The three lowest ³S levels of Be²⁺, with all forces screened at κ = 0.008

Two electrons move in continuous space around a fixed nucleus of charge 4. In atomic units,
H = p₁²/2 + p₂²/2 − 4exp(−0.008r₁)/r₁ − 4exp(−0.008r₂)/r₂ + exp(−0.008r₁₂)/r₁₂.
The ³S sector has L = 0, even parity and antisymmetry in the positions of 1 and 2. Its continuum starts at E∞, the screened 1s energy of Be³⁺. Enclose its lowest levels E₁ ≤ E₂ ≤ E₃, relative to the binding energies Bₖ = E∞ − Eₖ, taking the bound on E₄ from a homotopy.

Bounds and the final ranges are rounded outwards (lower ends down, upper ends up), but Ritz values along the path to the nearest. Gaps, shortfalls and margins come from the printed numbers, unless stated otherwise.

The start. Dropping exp(−0.008r₁₂)/r₁₂ leaves H(0), two electrons in −4exp(−0.008r)/r. Counting nodes in interval arithmetic gives −7.968047937 ≤ E∞ ≤ −7.968047936. Every other orbital lies above −2.0, and twice that exceeds E∞, so below E∞ one electron stays in 1s. Screening raises a level by between 0 and 0.032:
orbital | Coulomb | screened ≥ | Coulomb + 0.032
2s | −2.00000 | −1.96820 | −1.96800
3s | −0.88889 | −0.85734 | −0.85689
4s | −0.50000 | −0.46878 | −0.46800
5s | −0.32000 | −0.28918 | −0.28800
6s | −0.22222 | −0.19190 | −0.19022
7s | −0.16327 | −0.13352 | −0.13127
8s | −0.12500 | −0.09589 | −0.09300
9s | −0.09877 | −0.07037 | −0.06677
10s | −0.08000 | −0.05236 | −0.04800
Adding E∞, the lowest ³S levels of H(0) are at least −9.9363 (1s2s), −8.8254 (1s3s), −8.4369 (1s4s), −8.2573 (1s5s), −8.1600 (1s6s), −8.1016 (1s7s), −8.0640 (1s8s), −8.0385 (1s9s) and −8.0205 (1s10s).

The homotopy. H(t) = H(0) + t exp(−0.008r₁₂)/r₁₂ increases with t, so a lower bound on a level holds for all later t. Each step picks a t at which level j is still under the known bound ρ on level j + 1, and bounds level j by Temple's inequality, Eⱼ ≥ ⟨H⟩ − σ²/(ρ − ⟨H⟩), for a function of 105 terms with variance σ². It starts from H(0)'s level 7, and rounds each bound down:
t | known | ⟨H(t)⟩ | σ² | new
0.57 | E₇ ≥ −8.064 | −8.06525 | 1.28e-6 | E₆ ≥ −8.0663
1 | E₆ ≥ −8.0663 | −8.07617 | 3.93e-6 | E₅ ≥ −8.0766
1 | E₅ ≥ −8.0766 | −8.13301 | 1.08e-4 | E₄ ≥ −8.135
So the index falls from 7 to 4, and that level's Ritz value at t = 1 is −8.1348.

The lowest Ritz values along the path, in the homotopy's space of 105 terms:
t | E₁ | E₂ | E₃ | E₄ | E₅
0 | −9.9362 | −8.8254 | −8.4368 | −8.2572 | −8.1599
0.25 | −9.7533 | −8.7357 | −8.3848 | −8.2238 | −8.1369
0.5 | −9.5764 | −8.6501 | −8.3356 | −8.1922 | −8.1153
0.75 | −9.4057 | −8.5686 | −8.2890 | −8.1626 | −8.0950
1 | −9.2414 | −8.4914 | −8.2452 | −8.1348 | −8.0762

Temple and Lehmann. Take the bound on E₄ as ρ = −8.135. No level lies between E₃ and ρ, so (H − E₃)(H + 8.135) ≥ 0. Any ψ with ⟨H⟩ < −8.135 and variance σ² then gives E₃ ≥ ⟨H⟩ − σ²/(−8.135 − ⟨H⟩). Temple's bound uses the third Rayleigh–Ritz function, and Lehmann's the function that maximizes the right-hand side, among
ψ = P(Ω) exp(−4r₁ − 0.75r₂) + P(Ω − 2) exp(−6r₁ − 6r₂) − (1 ↔ 2),
where each P(n) is any polynomial of degree n in r₁, r₂, r₁₂ (absent for n < 0). The table gives the Ritz upper bound, that function's variance, the two lower bounds, and the gap from Lehmann to Ritz.
Ω | terms | Ritz | σ² | Temple | Lehmann | gap/B₃ | seconds
1 | 4 | 0.06 | 34.3 | – | – | – | 0.04
2 | 10 | −7.85 | 8.68 | – | – | – | 0.04
3 | 21 | −8.2440 | 0.0151 | −8.39 | −8.2500 | 0.022 | 0.1
4 | 38 | −8.24516 | 0.00120 | −8.257 | −8.24617 | 0.0036 | 0.3
5 | 63 | −8.24520 | 1.41e-4 | −8.2465 | −8.24541 | 7.6e-4 | 0.7
6 | 97 | −8.245206 | 2.56e-5 | −8.24544 | −8.245256 | 1.8e-4 | 2
7 | 142 | −8.2452071 | 4.76e-6 | −8.245251 | −8.2452152 | 2.9e-5 | 4
8 | 199 | −8.24520718 | 7.43e-7 | −8.2452140 | −8.2452084 | 4.4e-6 | 8
Up to Ω = 2 the Ritz value exceeds −8.135, so no lower bound is given. At Ω = 3, by the unrounded values, Lehmann gives up about 3.9e-4 in ⟨H⟩ to cut σ² from 0.0151 to 6.80e-4. Interval arithmetic certifies −8.2452084 ≤ E₃ ≤ −8.24520718, and the upper bound gives the scale B₃ ≈ 0.2772.

A certificate of 10 terms:
ψ = (1 − 3.359r₂ − 0.1352r₁₂ + 2.157r₂² + 0.05376r₁₂² − 0.3624r₂³ − 0.0078r₁₂³ + 0.01003r₂⁴ + 0.0004751r₂r₁₂³) exp(−4r₁ − 0.75r₂) + (0.8253r₂r₁₂) exp(−6r₁ − 6r₂) − (1 ↔ 2)
has ⟨H⟩ ≈ −8.24510 and σ² ≈ 3.78e-4. Subtracting 3.78e-4/0.1101 gives E₃ ≥ −8.2486, which is 0.012 B₃ short of the upper bound. Refitting without each term in turn, with unrounded coefficients, multiplies the shortfall by 6.3, 7.4, 4.2, 6.0, 2.8, 3.6, 1.8, 1.4, 1.3, 1.7.

What mattered for E₃. With the space at Ω = 6 restricted in one way at a time, the unrounded bounds lie this far from the unrounded Ritz value at Ω = 8, in units of B₃:
restriction | terms | Ritz above | Lehmann below
full space | 97 | 9.5e-7 | 1.7e-4
without exp(−6r₁ − 6r₂) | 84 | 2.7e-6 | 7.7e-4
no r₁₂ in P | 34 | 4.8e-4 | 0.0038
even powers of r₁₂ in P | 58 | 8.8e-5 | 0.0031
P linear in r₁₂ | 59 | 7.3e-6 | 0.0015
P quadratic in r₁₂ | 76 | 1.2e-6 | 3.0e-4

Level 2. The lower bound on E₃, rounded down, now serves as ρ = −8.246, with
ψ = P(Ω) exp(−4r₁ − 1.3r₂) + P(Ω − 2) exp(−6r₁ − 6r₂) − (1 ↔ 2).
Ω | terms | Ritz | σ² | Temple | Lehmann | gap/B₂ | seconds
1 | 4 | −7.39 | 21.9 | – | – | – | 0.05
2 | 10 | −8.46 | 0.219 | −9.5 | −8.61 | 0.29 | 0.08
3 | 21 | −8.4900 | 0.0205 | −8.575 | −8.4934 | 0.0065 | 0.2
4 | 38 | −8.491362 | 0.0016042 | −8.4980 | −8.49157 | 4.0e-4 | 0.5
5 | 63 | −8.491409 | 3.30e-5 | −8.49155 | −8.491429 | 3.8e-5 | 1
6 | 97 | −8.4914103 | 4.84e-6 | −8.491431 | −8.4914144 | 7.8e-6 | 3
7 | 142 | −8.49141036 | 3.57e-7 | −8.4914119 | −8.49141082 | 8.8e-7 | 5
Up to Ω = 1 the Ritz value exceeds −8.246, so no lower bound is given. At Ω = 2, by the unrounded values, Lehmann gives up about 0.0096 in ⟨H⟩ to cut σ² from 0.219 to 0.0318. So −8.49141082 ≤ E₂ ≤ −8.49141036, and the upper bound gives the scale B₂ ≈ 0.5234.

A certificate of 9 terms:
ψ = (1 − 2.65r₂ − 0.103r₁₂ + 0.84r₂² + 0.0665r₁r₂ − 0.0881r₁r₁₂ + 0.0256r₁₂² + 0.00771r₁r₁₂² + 0.0528r₂⁴) exp(−4r₁ − 1.3r₂) − (1 ↔ 2)
has ⟨H⟩ ≈ −8.49119 and σ² ≈ 9.77e-4. Subtracting 9.77e-4/0.24519 gives E₂ ≥ −8.4952, which is 0.0072 B₂ short of the upper bound. Refitted without each term in turn, the shortfall grows by factors of 19, 22, 4.8, 9.4, 1.6, 1.7, 2.7, 1.2, 31.

Uncertified moments of three trial functions for E₂, where a cusp is the mean logarithmic slope of ψ at contact:
function | Ritz, Ω = 2 | Lehmann, Ω = 2 | Ritz, Ω = 7
⟨r₁⟩ = ⟨r₂⟩ | 1.921 | 1.849 | 2.250
⟨r₁₂⟩ | 3.499 | 3.357 | 4.150
⟨1/r₁₂⟩ | 0.3759 | 0.4093 | 0.3081
cusp in r₁ (Kato's value: −4) | −4.060 | −4.004 | −4.000

Level 1. The lower bound on E₂, rounded down, now serves as ρ = −8.492, with
ψ = P(Ω) exp(−4r₁ − 2r₂) + P(Ω − 2) exp(−6r₁ − 6r₂) − (1 ↔ 2).
Ω | terms | Ritz | σ² | Temple | Lehmann | gap/B₁ | seconds
0 | 1 | −8.1 | 24.8 | – | – | – | 0.03
1 | 4 | −9.21 | 0.400 | −9.77 | −9.32 | 0.086 | 0.04
2 | 10 | −9.2405 | 0.0178 | −9.265 | −9.2430 | 0.0020 | 0.08
3 | 21 | −9.24136 | 0.00102 | −9.2428 | −9.24148 | 9.4e-5 | 0.2
4 | 38 | −9.2413798 | 1.92e-5 | −9.241406 | −9.241394 | 1.1e-5 | 0.5
6 | 97 | −9.24137999 | 1.06e-6 | −9.2413815 | −9.24138062 | 4.9e-7 | 2
Up to Ω = 0 the Ritz value exceeds −8.492, so no lower bound is given. At Ω = 2, by the unrounded values, Lehmann gives up about 0.0019 in ⟨H⟩ to cut σ² from 0.0178 to 0.00320. So −9.24138062 ≤ E₁ ≤ −9.24137999, and the upper bound gives the scale B₁ ≈ 1.273.

A certificate of 8 terms:
ψ = (r₁₂ + 13r₂² − 1.8r₁r₂ − 2.6r₁² + 1.8r₁r₁₂ − 2.7r₂³ + r₁²r₂ + 0.76r₂⁴) exp(−4r₁ − 2r₂) − (1 ↔ 2)
has ⟨H⟩ ≈ −9.24071 and σ² ≈ 0.00176. Subtracting 0.00176/0.74871 gives E₁ ≥ −9.2431, which is 0.0014 B₁ short of the upper bound. Refitted without each term in turn, the shortfall grows by factors of 15, 62, 5.2, 2.8, 5.2, 3.4, 1.6, 2.3.

Where the slack in E₁ is. By quadrature, each range of the larger distance holds these shares of the Ritz function's probability and variance:
max(r₁, r₂) | probability at Ω = 4 | σ² at Ω = 2 | σ² at Ω = 4
below 0.1 | < 0.1% | 1.8% | 1.6%
0.1 to 0.5 | 0.2% | 45.7% | 20.9%
0.5 to 2 | 67.9% | 41.5% | 64.1%
2 to 5 | 31.8% | 10.9% | 12.5%
above 5 | 0.1% | 0.1% | 0.9%

What the starting level buys:
start at t = 0 | steps in t | E₄ ≥ | margin over E₃'s upper bound, in B₃
E₄ ≥ −8.2573 | none | −8.2573 | too low
E₅ ≥ −8.16 | 0.75 | −8.1646 | 0.29
E₆ ≥ −8.1016 | 0.645, 1 | −8.1351 | 0.40
E₇ ≥ −8.064 | 0.57, 1, 1 | −8.135 | 0.40
E₈ ≥ −8.0385 | 0.515, 0.99, 1, 1 | −8.135 | 0.40
E₉ ≥ −8.0205 | 0.47, 0.905, 1, 1, 1 | −8.135 | 0.40

What follows. One unit of energy is about 27.211 eV, and the approximate values come from the lower ends. The last 2 columns show how far each lower bound falls short of the best upper one, divided by that level's scale.
k | Bₖ | ≈ Bₖ in eV | H(0) | Lehmann
1 | 1.27333205 to 1.27333269 | 34.6 | 0.55 | 4.9e-7
2 | 0.52336242 to 0.52336289 | 14.2 | 0.64 | 8.8e-7
3 | 0.27715924 to 0.27716047 | 7.54 | 0.69 | 4.4e-6
The fourth ³S level is bound by at most 0.17.